Grand potential of free fermions on a three-dimensional net with coordination 3, 4 and 5 at T = 1/2

The infinite net has sites A, B, C and D in each cell (r₁,r₂,r₃). The bonds are A–B, A–C(0,1,0), A–D, A–D(0,0,−1), B–B(1,0,0), B–C, C–D, D–D(1,0,0) and their translates, where a bare letter means cell 0. Spinless fermions hop with the one-particle matrix h, whose elements are −1 on every bond, with site energies −1 on A, B, C and 1 on D measured from the chemical potential. With Boltzmann's constant 1, bound W = −1/4 − T ln 2 − Ω, where Ω is the grand potential per site.

Bounds are rounded outwards (lower ones down, upper ones up), and the gaps between them come from the printed numbers. The factor by which the site weights grow is rounded up to a multiple of 1/2.

Over h's eigenvalues ε, Ω = ⟨ε⟩/2 − T⟨ln 2cosh(ε/2T)⟩. So W is the mean of g(x) = (1/2) ln cosh(√x) over the spectrum of x = h². As a sum of T ln(1 + x/ν²) over Matsubara frequencies ν, g has derivatives of alternating sign. The absolute entries of h map the site weights (4, 3, 3, 5) to (20, 16, 15, 26), at most 11/2 times as much, so x ≤ 121/4.

Summing the squares in a row of hᵏ gives the diagonal of h²ᵏ.
At A, h²: 5×1² = 5; h⁴: 5² + 3×2² + 11×1² = 48; h⁶: 11² + 10² + 3×9² + 4² + 5×3² + 5×2² + 31×1² = 576; h⁸: 48² + 30² + 27² + 22² + 2×20² + 2×18² + 3×16² + 2×14² + 2×13² + 2×6² + 2×5² + 11×4² + 4×3² + 28×2² + 31×1² = 7840.
At B, h²: 5×1² = 5; h⁴: 5² + 5×2² + 9×1² = 54; h⁶: 13² + 11² + 3×10² + 2×4² + 8×3² + 4×2² + 18×1² = 728; h⁸: 54² + 2×32² + 30² + 29² + 28² + 2×20² + 2×18² + 5×16² + 2×6² + 17×4² + 2×3² + 28×2² + 15×1² = 10706.
At C, h²: 4×1² = 4; h⁴: 4² + 3×2² + 8×1² = 36; h⁶: 10² + 2×9² + 8² + 4² + 3×3² + 7×2² + 23×1² = 420; h⁸: 36² + 28² + 27² + 22² + 2×18² + 3×16² + 2×13² + 12² + 2×6² + 2×5² + 10×4² + 2×3² + 26×2² + 27×1² = 5622.
At D, h²: 6×1² = 6; h⁴: 6² + 3×2² + 14×1² = 62; h⁶: 2×12² + 2×10² + 2×9² + 2×4² + 2×3² + 8×2² + 36×1² = 768; h⁸: 62² + 29² + 2×28² + 2×19² + 2×18² + 2×17² + 5×16² + 2×13² + 12² + 2×6² + 10×4² + 8×3² + 38×2² + 21×1² = 10440.

For k = 0, 1, …, the moments mₖ = ⟨xᵏ⟩ begin 1, 5, 50, 623, 8652, 128425, 1996691, 32146392. The means of (121/4 − x)xᵏ begin 101/4, 405/4, 1779/2, 40775/4, 133298, 7552661/4.

A Gauss, Radau or Lobatto rule replaces the spectrum by a few weighted nodes with the same moments up to order K, fixing none, one or both ends of x's range as nodes. The others are the roots of a polynomial that is orthogonal under the weight which vanishes at those ends. The rule integrates a Hermite interpolant of g, whose remainder has one sign, so rules with a node at 0 give lower bounds and the others upper bounds.
K = 1: Lobatto gives (101/121) g(0) + (20/121) g(121/4), so W ≥ 0.397.
   Gauss gives g(5), so W ≤ 0.778.
K = 2: Radau gives (1/2) g(0) + (1/2) g(10), so W ≥ 0.617.
   Radau gives 0.9623 g(405/101) + 0.03773 g(121/4) ≈ 0.639 + 0.091, so W ≤ 0.730.
K = 3: Lobatto gives 0.4537 g(0) + 0.5369 g(1186/135) + 0.009355 g(121/4) ≈ 0 + 0.610 + 0.022, so W ≥ 0.632.
   Gauss, from the roots of 25x² − 373x + 615, gives 0.7207 g(1.888) + 0.2793 g(13.03) ≈ 0.2677 + 0.4074, so W ≤ 0.676.
K = 4: Radau, from the roots of 615x² − 12110x + 44471, gives 0.3299 g(0) + 0.4960 g(4.883) + 0.1741 g(14.81) ≈ 0 + 0.3791 + 0.2747, so W ≥ 0.653.
   Radau, from the roots of 195333x² − 2677285x + 3854511, gives 0.6816 g(1.635) + 0.3161 g(12.07) + 0.002310 g(121/4) ≈ 0.225 + 0.440 + 0.006, so W ≤ 0.671.
K = 5: Lobatto, from the roots of x² − 18.385x + 60.837, gives 0.30655 g(0) + 0.48904 g(4.3278) + 0.203782 g(14.0572) + 0.00062476 g(121/4) ≈ 0 + 0.34298 + 0.31145 + 0.00150, so W ≥ 0.6559.
   Gauss, from the roots of 14671x³ − 366574x² + 2219951x − 1911088, gives 0.55178 g(1.0283) + 0.3383 g(7.878) + 0.10991 g(16.080) ≈ 0.12264 + 0.35814 + 0.18230, so W ≤ 0.6631.

Gaps are relative to the last row's midpoint, W ≈ 0.660, and some odd K are skipped.
K | W ≥ | W ≤ | gap/W
6 | 0.6591 | 0.6623 | 0.48%
7 | 0.6595 | 0.6610 | 0.23%
8 | 0.66014 | 0.66079 | 0.098%
10 | 0.66034 | 0.66048 | 0.021%
12 | 0.660380 | 0.660412 | 0.0048%
14 | 0.6603902 | 0.6603971 | 0.0010%
These rules and 14 exact moments took 0.5 s. The high-temperature series begins 5/4 − 25/12 + 623/90 − 1751/60 ≈ −23.09, with growing terms. At K = 8, knowing only x ≤ 121/2 gives W ≤ 0.66087, and having no ceiling W ≤ 0.66096, which multiply the gap by 1.1 and 1.3.

Now reverse the hopping's sign on the A–B and D–D(1,0,0) bonds.
At A, h²: 5×1² = 5; h⁴: 5² + 2×2² + 11×1² = 44; h⁶: 4×9² + 8² + 3×3² + 3×2² + 33×1² = 460.
At B, h²: 5×1² = 5; h⁴: 5² + 4×2² + 9×1² = 50; h⁶: 13² + 2×10² + 9² + 8² + 8×3² + 18×1² = 604.
At C, h²: 4×1² = 4; h⁴: 4² + 2×2² + 8×1² = 32; h⁶: 9² + 2×8² + 7² + 3×3² + 3×2² + 23×1² = 320.
At D, h²: 6×1² = 6; h⁴: 6² + 2×2² + 14×1² = 58; h⁶: 2×12² + 10² + 9² + 8² + 7² + 2×3² + 4×2² + 36×1² = 652.
The moments become 1, 5, 46, 509, 6164, 78895, …, first differing at m₂. With the same K for both models, it takes K = 5 to prove that this lowers Ω, by W ≥ 0.6686 against the old bound, W ≤ 0.6631.